A moment hierarchy for Cr₁₆ as a ring of 16 with second-neighbour bonds

All 16 sites are Cr³⁺ (s = 3/2). H = Σ J Sᵢ·Sⱼ over 32 bonds (model values, cm⁻¹):
J = 20 on 1–3, 1–15, 2–4, 2–16, 3–5, 4–6, 5–7, 6–8, 7–9, 8–10, 9–11, 10–12, 11–13, 12–14, 13–15, 14–16
J = 8 on 1–2, 1–16, 2–3, 3–4, 4–5, 5–6, 6–7, 7–8, 8–9, 9–10, 10–11, 11–12, 12–13, 13–14, 14–15, 15–16
It has 4.3×10⁹ states and 32 site symmetries. Enclose its ground-state energy E₀.

Bounds are rounded outwards (lower ones down, upper ones up). Gaps and percentages come from the printed bounds.

Luttinger–Tisza. The matrix J has det(x − J) = (x + 40)²(x − 24)(x − 56)(x² − 128)²(x⁴ − 1856x² − 10240x + 443392)². Its lowest eigenvalue is −40 (2-fold), so J + μ ⪰ 0 for μ = 40. Then H + ½Σ μSᵢ² is a sum of squares, and E₀ ≥ −½Σ μ s(s+1) = −½(16×40×3.75) ≥ −1200.00. With s² instead, unentangled states have ⟨H⟩ ≥ −720.00.

Or split H into solvable pieces and their symmetry images, and add up the minima. S(A) sums the spins on the sites A:
  8 S₁·S(3,15) ≥ −8×(3/2)×(3 + 1) = −48 [16 images]
  2 S(1,2,3)² ≥ 2×(1/2)×(3/2) = 1.5 [16 images]
Pairs in several pieces get their full J: 2×4 = 8 on 1–2; 2×8 + 4 = 20 on 1–3 (and pairs equivalent by symmetry). Subtract the squares' s(s+1) terms, 96×3.75 = 360. So E₀ ≥ −16×48 + 16×1.5 − 360 = −1104. Luttinger–Tisza's optimum would make 8 S₁·S(3,15) ≈ −60, below its minimum.

Matrix-product states of spin 0 keeping 10, 30, 100 and 300 multiplets (21 s) certify E₀ ≤ −887.78, −913.98, −921.59 and −922.20. From below, minimize ⟨H⟩ over moments that obey ⟨O†O⟩ ≥ 0 for O in a growing span of operators, and two commutator conditions that any ground state meets. Quadratics are Sᵢ·Sⱼ, Sᵢ×Sⱼ and the symmetric traceless tensors SᵢᵃSⱼᵇ (also with i = j). Gaps are relative to the best trial energy, −922.20:
  the identity and the 16 spins, which is Luttinger–Tisza with the best μ (8 moments, <0.1 s): E₀ ≥ −1200.00, gap 30%
  + quadratics on the 32 bonds (90 moments, 0.1 s): E₀ ≥ −940.08, gap 1.9%
  + quadratics on 64 pairs within distance 2 (210 moments, 0.3 s): E₀ ≥ −936.50, gap 1.6%
  + quadratics on all 120 pairs (284 moments, 0.6 s): E₀ ≥ −932.00, gap 1.1%
  + ⟨[H, Sᵢ·Sⱼ×Sₖ]⟩ = 0 (284 moments, 0.4 s): E₀ ≥ −931.80, gap 1.0%
  + ⟨[O†, [H, O]]⟩ ≥ 0 (284 moments, 2 s): E₀ ≥ −929.59, gap 0.80%
  + Sᵢ(Sⱼ·Sₖ) and Sᵢ·Sⱼ×Sₖ on connected sites (1345 moments, 7 s): E₀ ≥ −924.48, gap 0.25%
So −57.780 ≤ E₀/16 ≤ −57.637. Entanglement gains at least −720 + 922.2 = 202.2 cm⁻¹, and the enclosure's width, 2.28, is 1.1% of that.

The quadratics gain 268 in reaching −932.00. That bound falls to −947.25 (6% of the gain lost) without Sᵢ·Sⱼ, falls to −1080.62 (55% of the gain lost) without Sᵢ×Sⱼ and falls to −932.45 (under 1% of the gain lost) without the tensors.

Uncertified mean ⟨Sᵢ·Sⱼ⟩ in the last relaxation (trial state in brackets), for 112 of the 120 pairs:
  distance 1: −0.10 (−0.08) on 16 pairs like 1–2, −2.85 (−2.85) on 16 pairs like 1–3
  distance 2: 0.17 (0.14) on 16 pairs like 1–4, 1.91 (1.92) on 16 pairs like 1–5
  distance 3: −0.13 (−0.10) on 16 pairs like 1–6, −1.72 (−1.76) on 16 pairs like 1–7
  distance 4: 0.05 (0.04) on 16 pairs like 1–8
The pieces' gap of 20% arises as the trial state's unrounded correlations give 8 S₁·S(3,15) ≈ −45.6 against −48 and 2 S(1,2,3)² ≈ 10.4 against 1.5.

With ⟨H⟩ at most the trial energy, quadratics and commutators certify that in any ground state ⟨Sᵢ·Sⱼ⟩, averaged over the 16 pairs like 1–2, is in [−0.24, −0.02], out of [−3.75, 2.25]. Likewise S(S+1) ≤ 2.6, so the total spin is at most 1.